5 + 7 unequal charges on the sphere S² with the Gaussian core exp(−3r²)

12 classical particles lie on the unit sphere in ℝ³: 5 of kind A with charge q = 1 and 7 of kind B with charge q = 2. A pair at chord distance r has the energy qq′ times exp(−3r²). Enclose the lowest total energy E₀.

Bounds are rounded outwards (lower ones down, upper ones up). Unless stated otherwise, gaps come from the printed bounds.

With t = x·y = 1 − r²/2, two unit charges have f(t) = exp(6t − 6). The zonal polynomials of S² are P₁ = t, P₂ = (3t² − 1)/2, P₃ = (5t³ − 3t)/2, P₄ = (35t⁴ − 30t² + 3)/8, … By the addition theorem, Σ_ij z_i z_j P_k(t_ij) ≥ 0 for any weights z.

First take z = q. Then any h = Σ c_k P_k ≤ f with c₁, c₂, … ≥ 0 gives E₀ ≥ [361c₀ − 33h(1)]/2, as Σq = 19 and Σq² = 33. That is the Delsarte–Yudin problem for M = 361/33 ≈ 10.939 equal particles. If their low multipoles vanished, a particle's partners would have Σ t^j = M⟨t^j⟩ − 1, with the uniform average ⟨t^j⟩, that is −1, 2.6465, −1, 1.1879, −1, … The best h of degree m touches f at the nodes t of their Gauss or Radau rule, with weights w, and proves 16.5 Σ w f. The table uses the unrounded t and w.
m | t (w) | f(t) | lower bound
1 | −0.101 (9.94) | 0.001355 | 0.22
2 | −1 (2.39), 0.184 (7.55) | 6.144×10⁻⁶, 0.007485 | 0.93
3 | −0.652 (4.54), 0.364 (5.4) | 4.956×10⁻⁵, 0.02200 | 1.961
4 | −1 (0.8), −0.492 (4.35), 0.406 (4.79) | 6.144×10⁻⁶, 0.0001293, 0.02838 | 2.250

A single h touches f at the same t for all pairs, whatever their charges. Instead give pairs of the kinds a and b their own h_ab = c_ab + Σ G_k[a, b] P_k ≤ f. If the matrices G_k are positive semidefinite, each multipole term T_k = ½ Σ_ij q_i q_j G_k[a_i, a_j] P_k(t_ij) is nonnegative, and E is a constant plus Σ_pairs qq′(f − h_ab) + Σ T_k. A certificate of degree 4, checked in interval arithmetic, is
h_AA = 0.055436 + 0.14749 P₁ + 0.15606 P₂ + 0.11157 P₃ + 0.04757 P₄
h_AB = 0.045802 + 0.11209 P₁ + 0.11375 P₂ + 0.07172 P₃ + 0.02426 P₄
h_BB = 0.036226 + 0.08519 P₁ + 0.08292 P₂ + 0.04633 P₃ + 0.01238 P₄
The G_k pass an exact positivity test, with determinants 5.1×10⁻⁷, 1.4×10⁻⁶, 2.5×10⁻⁵, 3.7×10⁻⁷. The constant is qq′c_ab for each pair, less ½q² Σ_k G_k[a, a] for each particle:
E₀ ≥ 10 × 0.055436 + 70 × 0.045802 + 84 × 0.036226 − 2.5 × 0.46269 − 14 × 0.22682 = 2.471279.

Semidefinite programs give the best certificates. The middle columns are the dual optimum's nearest shell with at least 0.05 partners, as t (partners), and are uncertified.
degree | A around A | A around B | B around B | lower bound | seconds
1 | −0.036 (4) | −0.08 (5) | −0.123 (6) | 0.22 | 0.08
2 | 0.278 (3.61) | 0.214 (3.49) | 0.151 (4.78) | 0.96 | 0.1
4 | 0.586 (2.45) | 0.456 (1.82) | 0.353 (3.4) | 2.4724 | 0.2
5 | 0.586 (2.49) | 0.459 (1.7) | 0.357 (3.48) | 2.4906 | 0.2
9 | 0.574 (3.06) | 0.46 (1.36) | 0.366 (3.68) | 2.5009 | 0.4
16 | 0.573 (3.07) | 0.461 (1.35) | 0.366 (3.68) | 2.5016 | 0.9

The best of 800 numerical descents (point group Cs) has its nearest pairs in these ranges (up to four in a row).
pairs | t (partners) | energy of all such pairs
A around A | 0.6 to 0.52 (2.8), −0.24 (0.8), −0.33 (0.4) | 0.4938
A around B | 0.5 to 0.41 (1.57), −0.24 (0.43), −0.31 to −0.44 (1.43), −0.51 to −0.55 (0.86) | 0.9000
B around B | 0.4 to 0.35 (3.43), −0.45 (0.57), −0.58 to −0.6 (1.71), −0.96 (0.29) | 1.1353
So 2.5016 ≤ E₀ ≤ 2.5291. Relative to the upper bound, the gap is 11% with a single h of degree 4, and with matrices 91% at degree 1, 62% at 2, 2.2% at 4, 1.5% at 5, 1.1% at 9 and 1.1% at 16.

From unrounded values, the last gap comes from f − h on BB pairs (17%), T₃ (16%), T₆ (14%), f − h on AB pairs (14%) and other terms, each no larger (39% in all). In the degree-16 certificate, the top eigenvectors of G₁, G₂, …, times the charges, weight a B 1.47, 1.39, 1.22, 0.92, 0.39, −0.71 times as much as an A, against the charge ratio 2.